Local energies for atoms coupled to cavities on a bow tie

The bonds ⟨ij⟩ are 1–2, 1–3, 2–3, 3–4, 3–5, 4–5. N bosonic excitations hop by −Σ t(bᵢ†bⱼ + bⱼ†bᵢ). On sites 1, 2, 4 and 5 a two-level atom holds at most one, at energy δ, and elsewhere a cavity holds any number, at energy 0. Enclose the lowest eigenvalue E₀ for
  (a) N = 6; t = 1; δ = −6
  (b) N = 6; t = 1; δ = −3
  (c) N = 6; t = 2; δ = 1

Bounds are rounded outwards (lower ones down, upper ones up). Percentages come from the rounded numbers as printed.

(a) Use the symmetric wavefunction ψ of the N positions, labelled by the sites' occupations. A hop from a site with n bosons then carries a factor n. No off-diagonal element is positive, so by Perron–Frobenius some ground state is nonnegative and has every symmetry. Up to the site permutations (1 4 2 5) and (1 2), the amplitudes (with their weights) are ψ₁ on 11400 (60), ψ₂ on 11310 (480), ψ₃ on 11211 (360), ψ₄ on 10500 (24), ψ₅ on 10410 (120), ψ₆ on 00600 (1). The weight w counts the configurations that share an amplitude, times N!/Π nᵢ!. H is symmetric for the squared norm Σ wψ², and ⟨H⟩ = Σ wψ(Hψ)/Σ wψ². On the amplitudes, H acts as
  (Hψ)₁ = −12ψ₁ − 8ψ₂ − 2ψ₄
  (Hψ)₂ = −ψ₁ − 19ψ₂ − 3ψ₃ − 2ψ₅
  (Hψ)₃ = −4ψ₂ − 24ψ₃
  (Hψ)₄ = −5ψ₁ − 7ψ₄ − 10ψ₅ − ψ₆
  (Hψ)₅ = −8ψ₂ − 2ψ₄ − 14ψ₅
  (Hψ)₆ = −24ψ₄
The row sums are −22, −25, −28, −23, −24, −24, so E₀ ≥ −28 (Gershgorin).

For any positive ψ, the lowest level is a weighted average of the entry-by-entry ratios Hψ/ψ, as the overlap of ψ with that nonnegative ground state shows. So the least ratio is a lower bound (Barta), while ⟨H⟩ is an upper bound. ψ = (2, 2, 3, 2, 2, 2) gives Hψ = (−44, −53, −80, −46, −48, −48), with ratios of about −22, −26.5, −26.67, −23, −24, −24. The least gives E₀ ≥ −80/3 ≥ −26.6667, and ⟨H⟩ = (−5280 − 50880 − 86400 − 2208 − 11520 − 96)/(240 + 1920 + 3240 + 96 + 480 + 4) ≤ −26.1511.

ψ = (4, 6, 10, 4, 5, 4) gives Hψ = (−104, −158, −264, −102, −126, −96), with ratios of about −26, −26.33, −26.4, −25.5, −25.2, −24. The least gives E₀ ≥ −132/5 = −26.4, and ⟨H⟩ = (−24960 − 455040 − 950400 − 9792 − 75600 − 384)/(960 + 17280 + 36000 + 384 + 3000 + 16) ≤ −26.3042.

ψ = (33, 51, 88, 30, 38, 28) gives Hψ = (−864, −1342, −2316, −783, −1000, −720), with ratios of about −26.18, −26.31, −26.32, −26.1, −26.32, −25.71. The least gives E₀ ≥ −579/22 ≥ −26.3182, and ⟨H⟩ = (−1710720 − 32852160 − 73370880 − 563760 − 4560000 − 20160)/(65340 + 1248480 + 2787840 + 21600 + 173280 + 784) ≤ −26.3135.

Hence −26.3182 ≤ E₀ ≤ −26.3135, a gap of 0.20% of the trial energy's depth below the best unsymmetrized configuration (at −24). Numerically (uncertified) E₀ ≈ −26.31356, so the lower bound has 99% of the slack.

(b) Now
  (Hψ)₁ = −6ψ₁ − 8ψ₂ − 2ψ₄
  (Hψ)₂ = −ψ₁ − 10ψ₂ − 3ψ₃ − 2ψ₅
  (Hψ)₃ = −4ψ₂ − 12ψ₃
  (Hψ)₄ = −5ψ₁ − 4ψ₄ − 10ψ₅ − ψ₆
  (Hψ)₅ = −8ψ₂ − 2ψ₄ − 8ψ₅
  (Hψ)₆ = −24ψ₄
The row sums are −16, −16, −16, −20, −18, −24, so E₀ ≥ −24.

ψ = (3, 2, 2, 4, 3, 6) gives Hψ = (−42, −35, −32, −67, −48, −96), with ratios −14, −17.5, −16, −16.75, −16, −16. The least gives E₀ ≥ −35/2 = −17.5, and ⟨H⟩ = (−7560 − 33600 − 23040 − 6432 − 17280 − 576)/(540 + 1920 + 1440 + 384 + 1080 + 36) = −1229/75 ≤ −16.3866.

ψ = (8, 7, 6, 13, 10, 19) gives Hψ = (−130, −116, −100, −211, −162, −312), with ratios of about −16.25, −16.57, −16.67, −16.23, −16.2, −16.42. The least gives E₀ ≥ −50/3 ≥ −16.6667, and ⟨H⟩ = (−62400 − 389760 − 216000 − 65832 − 194400 − 5928)/(3840 + 23520 + 12960 + 4056 + 12000 + 361) ≤ −16.4675.

ψ = (31, 28, 25, 49, 38, 72) gives Hψ = (−508, −462, −412, −803, −626, −1176), with ratios of about −16.39, −16.5, −16.48, −16.39, −16.47, −16.33. The least gives E₀ ≥ −33/2 = −16.5, and ⟨H⟩ = (−944880 − 6209280 − 3708000 − 944328 − 2854560 − 84672)/(57660 + 376320 + 225000 + 57624 + 173280 + 5184) ≤ −16.4744.

Hence −16.5 ≤ E₀ ≤ −16.4744, a gap of 0.57% of the trial energy's depth below the best unsymmetrized configuration (at −12). Numerically E₀ ≈ −16.4746, so the lower bound has over 99% of the slack.

(c) Now
  (Hψ)₁ = 2ψ₁ − 16ψ₂ − 4ψ₄
  (Hψ)₂ = −2ψ₁ + ψ₂ − 6ψ₃ − 4ψ₅
  (Hψ)₃ = −8ψ₂ + 4ψ₃
  (Hψ)₄ = −10ψ₁ − ψ₄ − 20ψ₅ − 2ψ₆
  (Hψ)₅ = −16ψ₂ − 4ψ₄ − 2ψ₅
  (Hψ)₆ = −48ψ₄
The row sums are −18, −11, −4, −33, −22, −48, so E₀ ≥ −48.

ψ = (2, 1, 1, 3, 2, 6) gives Hψ = (−24, −17, −4, −75, −32, −144), with ratios −12, −17, −4, −25, −16, −24. The least gives E₀ ≥ −25, and ⟨H⟩ = (−2880 − 8160 − 1440 − 5400 − 7680 − 864)/(240 + 480 + 360 + 216 + 480 + 36) = −2202/151 ≤ −14.5827.

ψ = (3, 2, 1, 8, 4, 20) gives Hψ = (−58, −26, −12, −158, −72, −384), with ratios of about −19.33, −13, −12, −19.75, −18, −19.2. The least gives E₀ ≥ −79/4 = −19.75, and ⟨H⟩ = (−10440 − 24960 − 4320 − 30336 − 34560 − 7680)/(540 + 1920 + 360 + 1536 + 1920 + 400) ≤ −16.8208.

ψ = (9, 4, 2, 27, 11, 73) gives Hψ = (−154, −70, −24, −483, −194, −1296), with ratios of about −17.11, −17.5, −12, −17.89, −17.64, −17.75. The least gives E₀ ≥ −161/9 ≥ −17.8889, and ⟨H⟩ = (−83160 − 134400 − 17280 − 312984 − 256080 − 94608)/(4860 + 7680 + 1440 + 17496 + 14520 + 5329) ≤ −17.5063.

Hence −17.8889 ≤ E₀ ≤ −17.5063, a gap of 2.2% of the trial energy's depth below the best unsymmetrized configuration (at 0). Numerically E₀ ≈ −17.5588, so the lower bound has 86% of the slack.